Exact dimer ground states of a spin-(1, 1, ½, ½) chain with two dimers per cell

Each cell n ∈ ℤ has spins aₙ, bₙ, cₙ and dₙ of lengths 1, 1, ½ and ½ (ħ = 1), in that order. With Tₙ = aₙ + bₙ and Uₙ = cₙ + dₙ,

H = D + λV, D = Σₙ [0.5 Tₙ² + 0.5 Uₙ²], V = Σₙ [bₙ·Tₙ₊₁ + dₙ·Tₙ₊₁ + dₙ·Tₙ + aₙ₊₁·Uₙ].

Singlets on these dimers have energy 0. Bracket the range −λ₋ ≤ λ ≤ λ₊ in which no state is lower.

Bounds are rounded outwards (lower ones down, upper ones up). Percentages come from the printed bounds.

If C is a spin, or a sum of spins, outside a dimer of total spin T, and has length at most ℓ, then −r T²/2 ≤ C·T ≤ ℓ T²/2, with r = 1 for ℓ = ½ and ℓ + 1 otherwise, the triplet being the worst case. H ≥ 0 as long as each dimer's term in D pays for its terms in λV.

For λ > 0, the terms of V, grouped by dimer, obey (bₙ₋₁ + dₙ₋₁ + dₙ)·Tₙ ≥ −3 Tₙ²/2 and aₙ₊₁·Uₙ ≥ −2 Uₙ²/2, so λ₊ ≥ 1/3. H is also the sum of the translates of

0.125 T₁² + 0.375 T₂² + 0.5 U₁² + λ[b₁·T₂ + d₁·T₂ + d₁·T₁ + a₂·U₁],

which on a₁…b₂ first turns negative at |λ| = 0.4943 for total spin 0, 0.4431 for 1, 0.6089 for 2 and 0.9812 for 3 (and no sooner for any other), so λ₊ ≥ 0.443.

Any state with ⟨λV⟩ < 0 wins once |λ| > ⟨D⟩/|⟨V⟩|. Trial states that gained little or nothing are left out. As a product state that repeats every two cells, couple c₁ + d₁ (spin 1) with a₂ to a singlet, so that, for example, ⟨c₁·a₂⟩ = −1; likewise c₂ + d₂ with a₃; point b₁ up and b₂ down. Per cell this has ⟨D⟩ = 3 and ⟨V⟩ = −4, so λ₊ ≤ 3/4. The best state of a finite run, with singlets elsewhere, gives λ₊ ≤ 0.6264 on a₁…b₂ (total spin 1), 0.5858 on a₁…d₂ (1) and 0.5715 on c₁…d₃ (1). Matrix-product states of bond dimension χ give λ₊ ≤ 0.8360/1.5339 ≤ 0.5451 (χ = 8), 0.7889/1.4828 ≤ 0.5321 (χ = 16) and 0.8030/1.5153 ≤ 0.53 (χ = 32). The shares printed above for a₁…b₂ are rounded, so its optimized bound below is higher. Sharing each term among its copies in a cluster, equally or optimally, gives these lower bounds on λ₊:

best cluster tried of each length | equal shares | optimized | short of 0.53 by | time
a₁…b₂ | 0.396 | 0.444 | 16% | 0.04 s
d₁…b₃ | 0.412 | 0.444 | 16% | 0.08 s
c₁…b₃ | 0.413 | 0.447 | 16% | 0.2 s
b₁…b₃ | 0.355 | 0.471 | 11% | 1 s
b₁…c₃ | 0.355 | 0.471 | 11% | 7 s

So 0.471 ≤ λ₊ ≤ 0.53. The lower bound comes from the row b₁…b₃, and the upper from the state with χ = 32, by separate certificates that are not printed.

For λ < 0, the terms of −V, grouped by dimer, obey −(bₙ₋₁ + dₙ₋₁ + dₙ)·Tₙ ≥ −2 Tₙ²/2 and −aₙ₊₁·Uₙ ≥ −Uₙ²/2, so λ₋ ≥ 1/2. H is also the sum of the translates of

0.14 T₁² + 0.36 T₂² + 0.5 U₁² + λ[b₁·T₂ + d₁·T₂ + d₁·T₁ + a₂·U₁],

which on a₁…b₂ first turns negative at |λ| = 0.6637 for total spin 1, 0.6582 for 2, 0.7178 for 3 and 0.7517 for 4 (and no sooner for any other), so λ₋ ≥ 0.658.

As a product state that repeats every cell, point a₁, b₁, c₁, d₁ up. Per cell this has ⟨D⟩ = 4 and ⟨V⟩ = 5, so λ₋ ≤ 4/5. Matrix-product states give λ₋ ≤ 1.6050/2.2607 ≤ 0.71 (χ = 8) and 1.4674/2.0931 ≤ 0.7011 (χ = 16). The shares printed above for a₁…b₂ are rounded, so its optimized bound below is higher. Clusters give these lower bounds on λ₋:

best cluster tried of each length | equal shares | optimized | short of 0.7011 by | time
a₁…b₂ | 0.559 | 0.659 | 6.0% | 0.03 s
d₁…b₃ | 0.591 | 0.659 | 6.0% | 0.06 s
c₁…b₃ | 0.585 | 0.6599 | 5.9% | 0.1 s
b₁…b₃ | 0.557 | 0.663 | 5.4% | 2 s
b₁…c₃ | 0.557 | 0.663 | 5.4% | 6 s

So 0.663 ≤ λ₋ ≤ 0.7011. The lower bound comes from the row b₁…b₃, and the upper from the state with χ = 16, by separate certificates that are not printed.